Ising model on the simple cubic lattice, with J₁, J₃, J₅ and h

The infinite simple cubic lattice consists of the integer points (x, y, z), with metric R² = x² + y² + z². Each site has a spin σ = ±1, and H = Σ J σᵢσⱼ − Σ h σᵢ, counting each pair once, with couplings labelled by symmetry class.

class | R² | example | pairs per site
1 | 1 | (0,0,0) to (1,0,0) | 3
3 | 3 | (0,0,0) to (1,1,1) | 4
5 | 5 | (0,0,0) to (2,1,0) | 12

Bound the ground-state energy per site, E₀, for (J₁, J₃, J₅, h) = (5, −3, 1, 5), (−12, 4, 1, 6), (5, 2, −1, 20) and (10, 5, −1, 80).

With spatial averages M = ⟨σ⟩ and C = ⟨σᵢσⱼ⟩, the energy per site is E = 3J₁C₁ + 4J₃C₃ + 12J₅C₅ − hM. An inequality that holds in every state of a small cluster can be averaged over all the cluster's symmetry images. That makes it a linear constraint on these moments in any configuration, periodic or not. Below, a, b, c, … are the values on a cluster's sites, in order, and brackets give the classes of their pairs. Each step adds a constraint that the last optimum violates, and minimizes E again. The steps were picked from a wider search, with the final certificate known.

For (5, −3, 1, 5), E = −5M + 15C₁ − 12C₃ + 12C₅. Term by term, E ≥ −44 at the moments (M, C₁, C₃, C₅) = (1, −1, 1, −1).
On the pair a (0,0,0), b (1,0,0) [in class 1], L₁ = ⟨(1−a)(1−b)⟩ = 1 − 2M + C₁ ≥ 0. It was −2 at the last optimum; now linear programming gives E ≥ −39 at (0, −1, 1, −1).
On the tetrahedron a (1,1,0), b (0,0,1), c (0,0,0), d (1,0,0) [bc, cd, da in class 1; ab in 3], one of a = b, b ≠ c, c ≠ d, d ≠ a must fail. Their failure rates obey (1 − C₃)/2 + 3(1 + C₁)/2 ≥ 1, or L₂ = 2 + 3C₁ − C₃ ≥ 0. It was −2; now E ≥ −92/3 at (1/3, −1/3, 1, −1).
On the tetrahedron a (1,1,0), b (0,0,1), c (2,0,0), d (0,−1,0) [ab in 3; bc, cd, da in 5], one of a = b, b ≠ c, c ≠ d, d ≠ a must fail. Their failure rates obey (1 − C₃)/2 + 3(1 + C₅)/2 ≥ 1, or L₃ = 2 − C₃ + 3C₅ ≥ 0. It was −2; now E ≥ −68/3 at (1/3, −1/3, 1, −1/3).
On a (0,0,−1), b (2,0,0), c (0,1,0), d (1,2,0), e (1,1,1) [ac, cd, ce, de in a further class 2, with R² = 2; be in 3; ab, bc, bd in 5; ad, ae in a further class 6, with R² = 6], ⟨(a+2b+c+d−e−1)²⟩ = 9 − 8M − 4C₃ + 12C₅ ≥ 1, as the sum is odd, so L₄ = 2 − 2M − C₃ + 3C₅ ≥ 0. It was −2/3; now E ≥ −21 at (0, −1/3, 1, −1/3).
The certificate is E + 21 = 5L₂ + (3/2)L₃ + (5/2)L₄ + 3(1 − C₃), in which no term is negative. From above, a search of periodic cells suggests σ = −1 only where y + z ≡ 0 mod 2 (2-site cell). Per cell 4 of 6, 0 of 8 and 16 of 24 pairs are antiparallel, which matches the optimum, so E₀ = −21.
Relative to the ordering energy (a uniformly random configuration’s energy minus this one’s), 21, the gap went 110%, 86%, 46%, 7.9%, 0, and dropping one constraint reopens it to 48% (L₂), 14% (L₃) or 7.9% (L₄). For general couplings the multipliers are J₁ on L₂, (8J₅ − h)/2 on L₃, h/2 on L₄ and −J₁ − 4J₃ − 4J₅ on (1 − C₃). Varying h alone, the proof holds for 0 ≤ h ≤ 8.

For (−12, 4, 1, 6), E = −6M − 36C₁ + 16C₃ + 12C₅. With L₁ to L₄, E ≥ −64 at (0, 1, −1, −1).
On the tetrahedron a (1,1,0), b (1,0,0), c (0,0,0), d (0,0,1) [ab, bc, cd in 1; da in 3], one of a = b, b = c, c = d, d ≠ a must fail. Their failure rates obey 3(1 − C₁)/2 + (1 + C₃)/2 ≥ 1, or L₅ = 2 − 3C₁ + C₃ ≥ 0. It was −2; now E ≥ −40 at (0, 1/3, −1, −1).
On the tetrahedron a (0,0,1), b (0,1,1), c (−1,0,0), d (1,1,0) [ab in 1; bc, da in 3; cd in 5], one of a = b, b ≠ c, c ≠ d, d ≠ a must fail. Their failure rates obey (1 − C₁)/2 + 2(1 + C₃)/2 + (1 + C₅)/2 ≥ 1, or L₆ = 2 − C₁ + 2C₃ + C₅ ≥ 0. It was −4/3; now E ≥ −668/19 at (14/19, 9/19, −11/19, −7/19).
On (0,0,0), (2,1,0) [in class 5], L₇ = ⟨(1−a)(1−b)⟩ = 1 − 2M + C₅ ≥ 0. It was −16/19; now E ≥ −452/13 at (2/13, 7/13, −5/13, −9/13).
On the parallelogram a (1,1,0), b (−1,0,0), c (0,0,0), d (0,1,0) [bc, cd, da in 1; ab in 5], one of a ≠ b, b = c, c = d, d = a must fail. Their failure rates obey (1 + C₅)/2 + 3(1 − C₁)/2 ≥ 1, or L₈ = 2 − 3C₁ + C₅ ≥ 0. It was −4/13; now E ≥ −67/2 at (1/4, 1/2, −1/2, −1/2).
On the tetrahedron a (−1,0,0), b (0,0,0), c (1,1,0), d (0,0,1) [ab, bd in 1; ad, bc in 2; cd in 3; ac in 5], ⟨(a−b+c+d−1)²⟩ = 5 − 4M − 4C₁ + 2C₃ + 2C₅ ≥ 1, so L₉ = 2 − 2M − 2C₁ + C₃ + C₅ ≥ 0. It was −1/2; now E ≥ −32 at (0, 1/2, −1/2, −1/2).
On a (0,−1,0), b (−1,0,0), c (0,0,0), d (1,0,1), e (0,1,1) [ac, bc in 1; ab, cd, ce, de in 2; ad, be in 3; ae, bd in 5], ⟨(a+b−c+d+e)²⟩ = 5 − 4C₁ + 4C₃ + 4C₅ ≥ 1, so L₁₀ = 1 − C₁ + C₃ + C₅ ≥ 0. It was −1/2; now E ≥ −142/5 at (1/5, 3/5, −1/5, −1/5).
On a (0,0,−1), b (0,−1,0), c (−1,0,0), d (0,0,0), e (1,1,0), f (1,0,1), g (0,1,1), add these lines, whose means follow the arrows:
  3d − (e + f + g) − 2(a + b + c) → −6M
  −8(ad + bd + cd) → −24C₁
  4(ae + bf + cg) → 12C₃
  2(af + ag + be + bg + ce + cf) → 12C₅
  4(ab + ac + bc) + ef + eg + fg − 5(de + df + dg) → 0, in class 2
Over 2⁷ states the least sum is −18, so L₁₁ = 3 − M − 4C₁ + 2C₃ + 2C₅ ≥ 0. It was −2/5; now E ≥ −26 at (1/3, 2/3, 0, 0).
The certificate is E + 26 = 4L₅ + 6L₁₁. Take σ = −1 only where z ≡ 0 mod 3 (3-site cell). Per cell 2 of 9, 8 of 12 and 16 of 36 pairs are antiparallel, and the moments are (1/3, 5/9, −1/3, 1/9), so E₀ = −26.
Relative to the ordering energy, 26, the gap went 146%, 54%, 35%, 34%, 29%, 23%, 9.2%, 0, and dropping one constraint reopens it to 31% (L₅) or 9.2% (L₁₁). The simpler choice of σ = −1 only where z ≡ 0 mod 2 (2-site cell) has moments (0, 1/3, −1, 1/3), so the certificate's nonzero term is L₁₁ = 1/3, and it lies 6·(1/3) = 2 above the lower bound.

For (5, 2, −1, 20), E = −20M + 15C₁ + 8C₃ − 12C₅. With L₁ to L₁₁, E ≥ −35 at (0, −1, −1, 1).
On a (−1,−1,0), b (0,0,0), c (1,0,0), d (0,1,0) [bc, bd in 1; ab, cd in 2; ac, ad in 5], ⟨(b+c+d−a−1)²⟩ = 5 − 4M + 4C₁ − 4C₅ ≥ 1, so L₁₂ = 1 − M + C₁ − C₅ ≥ 0. It was −1; now E ≥ −121/5 at (3/5, 1/5, −1, 3/5).
On (0,0,0), (1,1,1) [in class 3], L₁₃ = ⟨(1−a)(1−b)⟩ = 1 − 2M + C₃ ≥ 0. It was −6/5; now E ≥ −23 at (0, −1, −1, 0).
On the tetrahedron a (0,0,0), b (2,1,0), c (1,0,1), d (0,1,0) [da in 1; bc, cd in 3; ab in 5], one of a = b, b ≠ c, c ≠ d, d ≠ a must fail. Their failure rates obey (1 − C₅)/2 + 2(1 + C₃)/2 + (1 + C₁)/2 ≥ 1, or L₁₄ = 2 + C₁ + 2C₃ − C₅ ≥ 0. It was −1; now E ≥ −101/5 at (1/5, −3/5, −3/5, 1/5).
On a (0,−1,0), b (1,−1,0), c (0,0,0), d (1,0,0), e (2,0,0), f (0,1,0), g (1,1,0), k (0,0,1), l (1,0,1), add:
  3e − 3(b + c + g) − 4(a + d + f) − 7(k + l) → −32M
  5kl + 4de + 3(ac + cf + ck) + 2(bd + dg) + ab + fg → 24C₁
  5(al + fl) + 2(bk + gk) → 14C₃
  −2(ag + bf) − 5(ae + ef + ek) → −19C₅
  3(ak + cl + fk) − 2(ad + df) − 5el → 0, in class 2
  3af − 3ce → 0, in a further class 4, with R² = 4
Over 2⁹ states the least sum is −25, so L₁₅ = 25 − 32M + 24C₁ + 14C₃ − 19C₅ ≥ 0. It was −8; now E ≥ −393/25 at (13/25, 1/25, 1/25, 13/25).
On a (0,−1,0), b (1,−1,0), c (0,0,0), d (1,0,0), e (2,0,0), f (0,1,0), g (0,0,1), k (1,0,1), l (1,1,1), add:
  −2(a + b + d + f + g + l) − 3(c + k) → −18M
  2(bd + cf + de) + ab + ac + cg + gk + kl → 11C₁
  2fk + ak + bg + cl + el → 6C₃
  −(ae + bf + bl + eg) − 3ef → −7C₅
  ag + ck + fg − ek − 2df → 0, in class 2
  af − ce → 0, in class 4
Over 2⁹ states the least sum is −12, so L₁₆ = 12 − 18M + 11C₁ + 6C₃ − 7C₅ ≥ 0. It was −8/25; now E ≥ −863/55 at (27/55, 7/55, −1/55, 7/11).
On a (0,0,−1), b (0,−1,0), c (0,0,0), d (1,0,0), e (2,0,0), f (0,1,0), g (0,0,1) [ac, bc, cd, cf, cg, de in 1; ab, ad, af, bd, bg, df, dg, fg in 2; ag, bf, ce in 4; ae, be, ef, eg in 5], ⟨(a+b+c−d−2e+f+g−1)²⟩ = 11 − 4M + 10C₁ − 16C₅ ≥ 1, so L₁₇ = 5 − 2M + 5C₁ − 8C₅ ≥ 0. It was −24/55; now E ≥ −47/3 at (1/3, −1/3, 0, 1/3).
The certificate is E + 47/3 = (1/3)L₁ + (1/2)L₁₅ + (1/6)L₁₆ + (1/6)L₁₇. Take σ = −1 only where x + y − z ≡ 0 mod 3 (3-site cell). Per cell 6 of 9, 6 of 12 and 12 of 36 pairs are antiparallel, which matches the optimum, so E₀ = −47/3.
Relative to the ordering energy, 47/3, the gap went 123%, 54%, 47%, 29%, 0.34%, 0.15%, 0, and dropping one constraint reopens it to 7.6% (L₁₅), 0.34% (L₁₆) or 0.15% (L₁₇). Dropping just L₁ costs nothing. As C₃ = −(11/16)L₁ + (1/8)L₁₅ − (1/8)L₁₆ − (3/16)L₁₇, any configuration within ε of E₀ has −(33/16)ε ≤ C₃ ≤ (1/4)ε.

For (10, 5, −1, 80), E = −80M + 30C₁ + 20C₃ − 12C₅. With L₁ to L₁₇, E ≥ −410/9 at (5/9, 1/9, 1/9, 5/9).
On a (−1,0,0), b (0,0,0), c (1,0,0), d (2,0,0), e (−1,1,0), f (0,1,0), g (1,1,0), k (2,1,0), l (−1,0,1), m (0,0,1), o (1,0,1), p (2,0,1), r (−1,1,1), s (0,1,1), t (1,1,1), u (2,1,1), add:
  −5(a + d + e + k + l + p + r + u) − 9(b + c + f + g + m + o + s + t) → −112M
  4(ab + cd + ef + gk + lm + op + rs + tu) + 2(bc + bf + bm + cg + co + fg + fs + gt + mo + ms + ot + st) → 56C₁
  4(as + br + cu + dt + em + fl + gp + ko) + 2(bt + cs + fo + gm) → 40C₃
  −3(ag + ao + bk + bp + ce + cl + df + dm + et + fu + gr + ks + lt + mu + or + ps) → −48C₅
  5(bs + ct + fm + go) + 3(ar + du + el + kp) − 4(bg + bo + cf + cm + ft + gs + mt + os) → 0, in class 2
Over 2¹⁶ states the least sum is −72, so L₁₈ = 9 − 14M + 7C₁ + 5C₃ − 6C₅ ≥ 0. It was −7/9; now E ≥ −44 at (3/4, 1/2, 1/2, 3/4).
The certificate is E + 44 = 16L₁ + 10L₁₃ + 2L₁₈. Take σ = −1 only where 2x + 2y + z ≡ 0 mod 4 (4-site cell). Per cell 6 of 12, 8 of 16 and 16 of 48 pairs are antiparallel, and the moments are (1/2, 0, 0, 1/3), so E₀ = −44.
Relative to the ordering energy, 44, the gap went 3.5%, 0, and dropping one constraint reopens it to 10% (L₁), 10% (L₁₃) or 3.5% (L₁₈). The simpler choice of σ = +1 everywhere has moments (1, 1, 1, 1), so the certificate's nonzero term is L₁₈ = 1, and it lies 2·1 = 2 above the lower bound.

The searches whose results were kept took 4 s.